Three strictly correlated electrons in a row of two model atoms

On a continuous line, the density ρ is a sum of normalized peaks, with weights 1.1 for exp(−|x|) and 1.9 for exp(−2|x − 5|). Pairs at distance d repel with w = 1/(d + 1). V is the least mean repulsion of any plan, a joint distribution of the three positions with density ρ.

Bounds on the repulsion are rounded outwards (lower ones down, upper ones up), but the terms of a sum to the nearest. Gaps come from the printed numbers.

Let N(x) be the mean number to the left of x. For falling, convex w, Seidl's plan is optimal (Colombo, De Pascale and Di Marino): draw t uniformly from (0, 1), and put the electrons where N(x) = t, t + 1 and t + 2. It keeps the count in every interval as steady as whole numbers allow. Here the electrons' territories meet at x = 1.69 and 4.98.

To bound its energy, cut t into K equal slices. Since w is convex, a pair's mean repulsion in a slice is at least w at its mean distance (Jensen), and at most the chord of w there, drawn across all distances that the positions' ranges allow (w at the least, if they are unbounded). For K = 5, with the chords from unrounded positions:
t | ranges of the positions | mean positions | repulsion ≥ | ≤
0 to 0.2 | −∞ to −1.01, 1.69 to 3.93, 4.98 to 5.09 | −2.01, 2.99, 5.03 | 0.166667 + 0.124378 + 0.328947 ≥ 0.619 | 0.791
0.2 to 0.4 | −1.01 to −0.32, 3.93 to 4.43, 5.09 to 5.23 | −0.625, 4.221, 5.157 | 0.1711 + 0.1474 + 0.5165 ≥ 0.835 | 0.852
0.4 to 0.6 | −0.32 to 0.10, 4.43 to 4.68, 5.23 to 5.44 | −0.10, 4.57, 5.33 | 0.1764 + 0.1555 + 0.5682 ≥ 0.900 | 0.912
0.6 to 0.8 | 0.10 to 0.61, 4.68 to 4.85, 5.44 to 5.78 | 0.33, 4.77, 5.59 | 0.1838 + 0.1597 + 0.5495 ≥ 0.893 | 0.906
0.8 to 1 | 0.61 to 1.69, 4.85 to 4.98, 5.78 to ∞ | 1.05, 4.92, 6.29 | 0.2053 + 0.1603 + 0.4219 ≥ 0.787 | 0.959

Averaging over the slices, with the last upper bound standing for V in gap/V:
K | V ≥ | V ≤ | gap/V | time
1 | 0.785 | 2.234 | 178% | 0.01 s
2 | 0.789 | 1.125 | 41% | 0.01 s
5 | 0.8068 | 0.8840 | 9.5% | 0.02 s
20 | 0.8135 | 0.8224 | 1.1% | 0.06 s
100 | 0.81432 | 0.81526 | 0.12% | 0.3 s
500 | 0.814403 | 0.814525 | 0.015% | 1 s

The dual certificate is the Kantorovich potential u, whose slope at x is the leftward force from the other electrons when one is at x. With u(−∞) = 0, uncertified and from unrounded positions:
x | ρ | N(x) | the others | u′ | u
−4 | 0.010 | 0.010 | 1.8, 5.0 | 0.032 | 0.249
−3 | 0.027 | 0.027 | 2.0, 5.0 | 0.040 | 0.285
−2 | 0.074 | 0.074 | 2.7, 5.0 | 0.046 | 0.329
−1 | 0.20 | 0.202 | 3.9, 5.1 | 0.048 | 0.375
0 | 0.55 | 0.550 | 4.6, 5.4 | 0.056 | 0.427
1 | 0.20 | 0.898 | 4.9, 6.1 | 0.068 | 0.489
2 | 0.079 | 1.028 | −3.0, 5.0 | 0.035 | 0.550
3 | 0.062 | 1.090 | −1.8, 5.0 | 0.080 | 0.603
4 | 0.27 | 1.218 | −0.9, 5.1 | 0.198 | 0.733
5 | 1.9 | 2.046 | −2.5, 2.3 | −0.085 | 0.972
6 | 0.26 | 2.870 | 0.9, 4.9 | −0.253 | 0.672
7 | 0.035 | 2.982 | 1.5, 5.0 | −0.132 | 0.488

Moving the peaks, with their shapes fixed (K = 200):
centres | V ≥ | V ≤
0, 2.5 | 1.06394 | 1.06446
0, 3.75 | 0.91119 | 0.91163
0, 7.5 | 0.70740 | 0.70776
0, 10 | 0.65117 | 0.65156